Handy–Bessis bounds for the potential 4/r + 0.1r (four dimensions, ℓ = 1)

A particle in four dimensions has H = p² + V(r), with V = 4/r + 0.1r and ħ = 2m = 1. Its angular momentum is ℓ = 1. Bound the lowest level of this sector, E₀.

Bounds, including derived ones, are rounded outwards (lower ones down, upper ones up). Widths and widening factors come from the printed numbers.

The reduced radial function u obeys −u″ + Uu = Eu, with U = 3.75r⁻² + 4r⁻¹ + 0.1r, and vanishes at the origin like r^(5/2). The lowest state has no node, so μₜ = ∫rᵗ Gu dr, with G = r^(5/2), are the moments of a positive measure. For a test function Gh, (H − E)Gh = GR with
  R = −h″ − 5r⁻¹h′ + (0.1r + 4r⁻¹ − E)h.
At E = E₀, ∫GRu dr = 0. Taking h = rᵗ gives
  0.1μₜ₊₁ − Eμₜ + 4μₜ₋₁ − t(t + 4)μₜ₋₂ = 0
With μ₀ = 1, in terms of E and μ₁,
  μ₋₁ = 0.25E − 0.025μ₁
  μ₂ = −40 + 12.5E − 1.25μ₁ + 10Eμ₁
  μ₃ = 120 − 400E + 125E² − 40μ₁ − 12.5Eμ₁ + 100E²μ₁
  μ₄ = 1600 + 700E − 4000E² + 1250E³ + 260μ₁ − 800Eμ₁ − 125E²μ₁ + 1000E³μ₁
  μ₅ = −17600 + 36000E + 2000E² − 40000E³ + 12500E⁴ + 1200μ₁ + 6300Eμ₁ − 12000E²μ₁ − 1250E³μ₁ + 10000E⁴μ₁

Their Hankel matrix must be positive, also when weighted by r⁻¹. For instance,
  μ₂ − μ₁² = −40 + 12.5E − 1.25μ₁ + 10Eμ₁ − μ₁² ≥ 0
  μ₁μ₃ − μ₂² = (−25600 + 16000E − 2500E² + 320μ₁ + 6900Eμ₁ − 2000E²μ₁ − 665μ₁² + 200Eμ₁²)/16 ≥ 0
Where that fails, some h has R > 0, which the integral above forbids at E₀. At E = 1.4,
  h = r³ + 200r² − 6000r + 45000
  h′ = 3r² + 400r − 6000
  h″ = 6r + 400
  R = 0.1r⁴ + 18.6r³ − 876r² + 13679r − 89400 + 210000r⁻¹
R is positive for r > 0, with minimum 49 at r ≈ 7.00. As h > 0 too, the local energy E + R/h exceeds E, and E₀ > 1.4 (Barta).
At E = 1.49,
  h = r⁷ − 50r⁶ + 48300r⁴ − 1280000r³ + 14400000r² − 71640000r + 108460000
  h′ = 7r⁶ − 300r⁵ + 193200r³ − 3840000r² + 28800000r − 71640000
  h″ = 42r⁵ − 1500r⁴ + 579600r² − 7680000r + 28800000
  R = 0.1r⁸ − 6.49r⁷ + 78.5r⁶ + 4553r⁵ − 196967r⁴ + 3540400r³ − 35285600r² + 202069600r − 620965400 + 792040000r⁻¹
R is positive for r > 0, with minimum 3300 at r ≈ 9.72. Here h changes sign at r ≈ 2.56 and 14.0. Kept only where h < 0, so that hR < 0, the test function is a trial state of energy below E, so E₀ < 1.49.
The table has the best bounds found as more moments are used, each with an exactly checked h. Diagonalization guides the search for E. The interval's width is relative to the first excitation energy in this sector, E₁ − E₀ ≈ 0.233.

moments up to | matrix size | E₀ | width | seconds
r² | 2 | ≥ 1.26 | — | 0.03
r⁴ | 3 | ≥ 1.41 | — | 0.04
r⁶ | 4 | [1.449, 1.64] | 0.82 | 0.05
r⁸ | 5 | [1.449, 1.487] | 0.16 | 0.06
r¹⁰ | 6 | [1.4700, 1.4781] | 0.035 | 0.06
r¹² | 7 | [1.4731, 1.4765] | 0.015 | 0.07
r¹⁴ | 8 | [1.47345, 1.47402] | 0.0024 | 0.09
r¹⁶ | 9 | [1.47371, 1.473865] | 6.7×10⁻⁴ | 0.1
r²⁰ | 11 | [1.4738338, 1.4738393] | 2.4×10⁻⁵ | 0.1
r²⁴ | 13 | [1.47383532, 1.47383553] | 9.0×10⁻⁷ | 0.2
r²⁸ | 15 | [1.473835428, 1.473835437] | 3.9×10⁻⁸ | 0.3

With moments up to r¹⁰: leaving out the matrix weighted by r⁻¹ widens the interval to [1.464, 1.4781], by a factor of 1.7. Any positive factor may multiply both the measure and the test function, which changes the recursion. With moments up to r¹⁰, and factors scaled to the diagonalized state's size:

factor | E₀ | width
exp(−0.15r) | [1.4729, 1.4779] | 0.021
exp(−0.4r) | [1.4729, 1.47417] | 0.0055
exp(−r) | [1.47370, 1.4745] | 0.0034

With the factor exp(−r),
  R = −h″ + (2 − 5r⁻¹)h′ + (0.1r − 1 + 9r⁻¹ − E)h
  0.1μₜ₊₁ − [1 + E]μₜ + (2t + 9)μₜ₋₁ − t(t + 4)μₜ₋₂ = 0
At E = 1.465,
  h = r⁵ − 6r⁴ + 20r³ + 10r² − 100r + 150
  h′ = 5r⁴ − 24r³ + 60r² + 20r − 100
  h″ = 20r³ − 72r² + 120r + 20
  R = 0.1r⁶ − 3.065r⁵ + 35.79r⁴ − 195.3r³ + 457.35r² − 28.5r − 1589.75 + 1850r⁻¹
R is positive for r > 0, with minimum 5.4 at r ≈ 9.16. Also h > 0, so E₀ > 1.465.
At E = 1.475,
  h = r⁷ − 30r⁶ + 293r⁵ − 1750r⁴ + 5200r³ − 8400r² + 2400r + 4900
  h′ = 7r⁶ − 180r⁵ + 1465r⁴ − 7000r³ + 15600r² − 16800r + 2400
  h″ = 42r⁵ − 900r⁴ + 5860r³ − 21000r² + 31200r − 16800
  R = 0.1r⁸ − 5.475r⁷ + 126.55r⁶ − 1607.175r⁵ + 12218.25r⁴ − 56645r³ + 155030r² − 223850r + 115072.5 + 32100r⁻¹
R is positive for r > 0, with minimum 23 at r ≈ 5.05. Here h changes sign at r ≈ 1.54 and 18.5, so E₀ < 1.475.

moments up to | E₀ with this factor | width | seconds
r² | ≥ 1.04 | — | 0.03
r⁴ | [1.36, 2.21] | 3.6 | 0.05
r⁶ | [1.467, 1.54] | 0.31 | 0.05
r⁸ | [1.468, 1.4746] | 0.028 | 0.05
r¹⁰ | [1.47370, 1.4745] | 0.0034 | 0.06
r¹² | [1.47377, 1.473854] | 3.6×10⁻⁴ | 0.07
r¹⁴ | [1.4738333, 1.473842] | 3.7×10⁻⁵ | 0.08
r¹⁶ | [1.4738348, 1.47383564] | 3.6×10⁻⁶ | 0.1
r²⁰ | [1.473835426, 1.473835435] | 3.9×10⁻⁸ | 0.1

Together, these bounds put E₀ in [1.473835428, 1.473835435]. E₀ is concave in the coefficient of r⁻¹ in V, with slope ⟨r⁻¹⟩. The same method gives E₀ ≥ 1.44697296 at 3.8 and E₀ ≥ 1.50027226 at 4.2. The chords to E₀ ≤ 1.473835435 at 4 put ⟨r⁻¹⟩ in [0.1321, 0.1344], and diagonalization gives 0.1332.

Perturbation theory about the Coulomb potential −2/r, whose lowest state is r^(5/2) exp(−0.4r), multiplies that state by 1 + h₁ + h₂ + …, with
  h₁ = (96r − 5r²)/80
  h₂ = (94917r² − 10520r³ + 300r⁴)/153600
Its partial sums, of the terms as rounded, compare with the best bounds on E₀ as follows.

order | energy term | sum | (sum − nearer bound)/(E₁ − E₀)
0 and 1 | 1.55 | 1.5500 | 0.33
2 | −2757/12800 ≈ −0.2154 | 1.3346 | −0.60
3 | 14859/32768 ≈ 0.4535 | 1.7881 | 1.3
4 | ≈ −1.4472 | 0.3409 | −4.9
5 | ≈ 9.4085 | 9.7494 | 36

Let E* be the lowest level for ℓ = 2. With test functions r^(7/2) exp(−r) h,
  R = −h″ + (2 − 7r⁻¹)h′ + (0.1r − 1 + 11r⁻¹ − E)h
  0.1μₜ₊₁ − [1 + E]μₜ + (2t + 11)μₜ₋₁ − t(t + 6)μₜ₋₂ = 0
  μ₋₁ = (10 + 10E − μ₁)/110
  μ₂ = (−1360 + 70E + 103μ₁ + 110Eμ₁)/11
  μ₃ = (−11840 − 12900E + 700E² − 620μ₁ + 2130Eμ₁ + 1100E²μ₁)/11
At E = 1.55,
  h = r⁵ − 20r³ + 120r² − 75r + 70
  h′ = 5r⁴ − 60r² + 240r − 75
  h″ = 20r³ − 120r + 240
  R = 0.1r⁶ − 2.55r⁵ + 19r⁴ + 8r³ − 653.5r² + 2538.25r − 3073.5 + 1295r⁻¹
R is positive for r > 0, with minimum 2.1 at r ≈ 5.28. Also h > 0, so E* > 1.55.
At E = 1.561,
  h = r⁷ − 27r⁶ + 210r⁵ − 1100r⁴ + 1900r³ − 600r² − 9000r + 10400
  h′ = 7r⁶ − 162r⁵ + 1050r⁴ − 4400r³ + 5700r² − 1200r − 9000
  h″ = 42r⁵ − 810r⁴ + 4200r³ − 13200r² + 11400r − 1200
  R = 0.1r⁸ − 5.261r⁷ + 115.147r⁶ − 1359.81r⁵ + 9361.1r⁴ − 37375.9r³ + 76936.6r² − 36211r − 134034.4 + 177400r⁻¹
R is positive for r > 0, with minimum 160 at r ≈ 7.37. Here h changes sign at r ≈ 1.22 and 18.6, so E* < 1.561.
Moments up to r²⁰ put E* in [1.559861324, 1.559861332], and E* − E₀ in [0.086025889, 0.086025904].